Sharing the kinetic energy among the terms of the potential 4√r + 4r + r^(3/2)

In the continuum in three dimensions, H = −∇² + V(r) (ħ = 1, mass ½), with V(r) = 4√r + 4r + r^(3/2). Bound the lowest level E for ℓ = 0, ℓ = 4 and ℓ = 6 by splitting H into three one-term problems. Errors, in brackets, are relative to the kinetic energy.

Bounds are rounded outwards (lower ones down, upper ones up), and the scaled levels ε are rounded down. Errors come from the printed numbers.

Give each term a share x of T = −∇². The lowest level of a sum is at least the sum of the lowest levels, which by scaling are 4^(4/5) x^(1/5) ε for 4√r, 4^(2/3) x^(1/3) ε for 4r and x^(3/7) ε for r^(3/2). Each ε is the level for coefficients of unit size. It depends on λ, where the centrifugal term is (λ² − ¼)/r². Validated node counts bound ε from below. The best shares make ⟨T⟩ equal in the pieces' own ground states. Next, λ²/r² can have its own shares y, so that a piece's kinetic part is proportional to x(−d²/dr² − 1/(4r²)) + yλ²/r², and its own λ is λ√(y/x). The best y make the pieces agree on ⟨1/r²⟩ too. Moments are uncertified, as is a piece's slack, which is its energy in the true state minus its lowest level. Errors are measured from the middle of the true level's interval.

For ℓ = 0, λ = 0.5, and the true level has 10.410504 < E < 10.410505, ⟨T⟩ ≈ 3.02 and ⟨1/r²⟩ ≈ 4.39. With ε = 1.83339, 2.3381 and 2.70809, equal shares give 4.461 + 4.085 + 1.691, or E ≥ 10.23 (6.0%), and ⟨T⟩ ≈ 2.68, 4.09 and 2.17. Shares 0.287, 0.525 and 0.188 give 4.32991 + 4.75287 + 1.32309, or E ≥ 10.4058 (0.16%), with ⟨T⟩ ≈ 3.02, 3.02 and 3.02, and ⟨1/r²⟩ ≈ 4.59, 4.36 and 4.17. With both kinds of share:
term | x | y | own λ | ε | level | ⟨1/r²⟩ | share of slack
4√r | 0.27 | 0.314 | 0.53920 | 1.85507 | 4.32794 | 4.39 | 54%
4r | 0.53 | 0.517 | 0.49383 | 2.33116 | 4.75376 | 4.39 | 1%
r^(3/2) | 0.2 | 0.169 | 0.45962 | 2.64318 | 1.32608 | 4.39 | 45%
This sums to E ≥ 10.4077 (0.093%), so y removes 40% of the error. The radial function exp(−½(r/b)²) has ⟨H⟩ ≈ 1.5/b² + 4.1482√b + 4.51352b + 1.27846b^(3/2). At b = 0.704 that is 3.0265 + 3.4805 + 3.1775 + 0.7552, so E ≤ 10.440 (0.98%). The radial function exp(−½(r/b)^1.7) has ⟨H⟩ ≈ 1.109878/b² + 4.450186√b + 5.226195b + 1.606325b^(3/2). At b = 0.606 that is 3.022247 + 3.464292 + 3.167074 + 0.757779, so E ≤ 10.41140 (0.030%).

For ℓ = 4, λ = 4.5, and the true level has 23.703041 < E < 23.703042, ⟨T⟩ ≈ 7.44 and ⟨1/r²⟩ ≈ 0.308. With ε = 3.21233, 5.79442 and 8.45069, equal shares give 7.817 + 10.124 + 5.277, or E ≥ 23.21 (6.6%), and ⟨T⟩ ≈ 4.69, 10.1 and 6.79. Shares 0.187, 0.529 and 0.284 give 6.96364 + 11.80869 + 4.92720, or E ≥ 23.6995 (0.048%), with ⟨T⟩ ≈ 7.45, 7.44 and 7.44, and ⟨1/r²⟩ ≈ 0.312, 0.308 and 0.304. With both kinds of share:
term | x | y | own λ | ε | level | ⟨1/r²⟩
4√r | 0.16 | 0.193 | 4.9423 | 3.31707 | 6.969901 | 0.307
4r | 0.52 | 0.53 | 4.5431 | 5.82535 | 11.804016 | 0.308
r^(3/2) | 0.32 | 0.277 | 4.1868 | 8.03174 | 4.928685 | 0.308
This sums to E ≥ 23.70260 (0.0059%), so y removes 88% of the error. The radial function r⁴ exp(−½(r/b)^1.8) has ⟨H⟩ ≈ 4.0162874/b² + 6.504568√b + 10.716571b + 4.4694843b^(3/2). At b = 0.735 that is 7.434472 + 5.576505 + 7.876680 + 2.816362, so E ≤ 23.70402 (0.013%).

For ℓ = 6, λ = 6.5, and the true level has 28.960813 < E < 28.960814, ⟨T⟩ ≈ 9.26 and ⟨1/r²⟩ ≈ 0.193. With ε = 3.65155, 7.1559 and 11.0528, equal shares give 8.886 + 12.503 + 6.902, or E ≥ 28.29 (7.2%), and ⟨T⟩ ≈ 5.33, 12.5 and 8.87. Shares 0.167, 0.523 and 0.31 give 7.73871 + 14.52797 + 6.69090, or E ≥ 28.9575 (0.036%), with ⟨T⟩ ≈ 9.27, 9.26 and 9.25, and ⟨1/r²⟩ ≈ 0.195, 0.193 and 0.191. With both kinds of share:
term | x | y | own λ | ε | level | ⟨1/r²⟩
4√r | 0.14 | 0.171 | 7.1837 | 3.78478 | 7.743089 | 0.193
4r | 0.51 | 0.524 | 6.5886 | 7.21314 | 14.521821 | 0.193
r^(3/2) | 0.35 | 0.305 | 6.0678 | 10.4999 | 6.695542 | 0.193
This sums to E ≥ 28.96045 (0.0039%), so y removes 89% of the error. The radial function r⁶ exp(−½(r/b)^1.8) has ⟨H⟩ ≈ 5.302218/b² + 7.1215004√b + 12.8000018b + 5.804692b^(3/2). At b = 0.757 that is 9.252643 + 6.196115 + 9.689601 + 3.823165, so E ≤ 28.96153 (0.0077%).